How a potential on C3 polarizes the rest of oxamide

Oxamide, C₂H₄N₂O₂, is the planar all-trans zigzag NH₂–C(O)–C(O)–NH₂, numbered 1 to 4 in that order, with O5 on C2 and O6 on C3. Its chain bonds lie in the yz plane at ±30° to +y, with the even atoms towards +z, and all its angles are 120°. Its bonds, and their symmetric copies, are N1–C2 = 1.35, C2–C3 = 1.52, C2–O5 = 1.23 and N–H = 1.01 Å. Ĥ is the Coulomb Hamiltonian of 8 π electrons (38 more are frozen) in 6 orbitals: π₁² π₂² π₃² π₄² of Hartree–Fock (RHF) in cc-pVDZ, and the 2 virtual π combinations closest to the STO-3G space. Its rounded integrals define a finite-basis problem, not the continuum one. Energies are in Eh, with totals counted from E(RHF) = −336.749 Eh. The Fock levels are π₁ −0.614 (23% each on C2 and C3), π₂ −0.546 (18% each on O5 and O6), π₃ −0.424 (28% each on N1 and N4), π₄ −0.412 (31% each on N1 and N4), π₅ 0.181 (27% each on C2 and C3) and π₆ 0.363 (35% each on C2 and C3). Percentages are uncertified weights of orbitals on atoms and, below, of vectors in excitations i → a of the RHF determinant (only the largest are listed).

ψ is the lowest of 57 ¹Ag states (in C₂h), with energy E₀. Let O_b be the number of π electrons on atom b, in Löwdin-orthogonalized projections of the valence STO-3G functions. Adding −εO_a to Ĥ, where a is C3, changes ⟨O_b⟩ by εR_b to first order. Bound R_b, first when b is O5. Bounds are rounded outwards. Widths are taken from the printed bounds; other table entries, intermediate steps and diagnostics use unrounded values.

As an exception, the self-response's ratio to the uncoupled one comes from the printed numbers. Its range is rounded outwards.

R_b = 2⟨f|K⁻¹|g⟩, where K = Ĥ − E₀, and f and g are the parts of O_aψ and O_bψ orthogonal to ψ. An untimed diagonalization, then verified, supplies ψ and the gap in K ⪰ Δ for each symmetry in which f has a part:
symmetry | states | lowest state | Δ | f consists of | ‖f‖ | ‖g‖ | ⟨f, g⟩
¹Ag | 56 | 84% π₄ → π₅ | 0.356 | 49% π₁ → π₅ and 43% π₂ → π₆ | 0.4283 | 0.3877 | −0.1194
¹Bu | 48 | 85% π₃ → π₅ | 0.379 | 65% π₁ → π₆ and 29% π₂ → π₅ | 0.4593 | 0.3969 | 0.1258

For any x and y, with residuals r = f − Kx and s = g − Ky, J = ⟨f, y⟩ + ⟨x, s⟩ is off by ⟨r|K⁻¹|s⟩. As ‖2K⁻¹ − 1/Δ‖ ≤ 1/Δ, R_b lies in 2J + (⟨r, s⟩ ± ‖r‖‖s‖)/Δ, summed over symmetries (Barnsley–Robinson). With x = y = 0 this is (−0.1194 ± 0.4283×0.3877)/0.356 + (0.1258 ± 0.4593×0.3969)/0.379 ≈ [−0.96, 0.95]. Taking x = f/ω, with f's mean excitation energy ω = 0.593 and 0.607, and y likewise, gives 0.0481 + (−0.005786 ± 0.08184×0.1155)/0.356 + (0.008802 ± 0.1186×0.1140)/0.379 ≈ [−0.01, 0.12]. Later rows make J stationary in larger spaces: the span of O_cψ over all atoms c, or excitations of the determinant. Widths are relative to the uncertified R_b = 0.0569.
x and y | dimension | ms | 2J | centre shift | ± | R_b | relative width | R_a
x = y = 0 | 0 | 2 | 0 | −0.004 | 0.947 | [−0.96, 0.95] | 3360% | [0.00, 2.15]
x ∝ f, y ∝ g | 2 | 2 | 0.048 | 0.007 | 0.062 | [−0.01, 0.12] | 228% | [1.31, 1.43]
span of all O_cψ | 5 | 3 | 0.059 | −0.0007 | 0.0408 | [0.017, 0.100] | 146% | [1.344, 1.419]
singles | 8 | 2 | 0.05 | −0.004 | 0.37 | [−0.33, 0.42] | 1320% | [1.13, 1.83]
up to doubles | 44 | 2 | 0.067 | −0.018 | 0.173 | [−0.13, 0.23] | 633% | [1.29, 1.64]
up to triples | 84 | 2 | 0.062 | −0.0141 | 0.0212 | [0.026, 0.070] | 77% | [1.367, 1.404]

2J is no bound off the diagonal: it is too high in the row 'span of all O_cψ' and too low in 'x ∝ f, y ∝ g'. The 5 vectors made from the correlated ψ give an interval 4.3 times narrower than the 44 excitations of the determinant.

For all atoms, beside the uncertified sum over uncoupled RHF orbitals:
b | bonds from C3 | ⟨f, g⟩ | uncoupled | x ∝ f, y ∝ g | span of all O_cψ | up to triples | first of all the trial spaces to fix the sign
C3 | 0 | 0.3944 | 1.102 | [1.31, 1.43] | [1.344, 1.419] | [1.367, 1.404] | x ∝ f, y ∝ g
C2 | 1 | −0.0275 | −0.009 | [−0.16, −0.03] | [−0.143, −0.068] | [−0.114, −0.077] | x ∝ f, y ∝ g
N4 | 1 | −0.1334 | −0.325 | [−0.531, −0.438] | [−0.512, −0.449] | [−0.500, −0.466] | x ∝ f, y ∝ g
O6 | 1 | −0.2452 | −0.772 | [−0.97, −0.84] | [−0.945, −0.862] | [−0.927, −0.884] | x ∝ f, y ∝ g
N1 | 2 | 0.0053 | 0.003 | [0.002, 0.095] | [0.018, 0.082] | [0.033, 0.066] | x ∝ f, y ∝ g
O5 | 2 | 0.0063 | 0.001 | [−0.01, 0.12] | [0.017, 0.100] | [0.026, 0.070] | span of all O_cψ

The signs provably alternate with the number of bonds. By the best bounds on R_a, the self-response is 1.24 to 1.28 times the uncoupled one.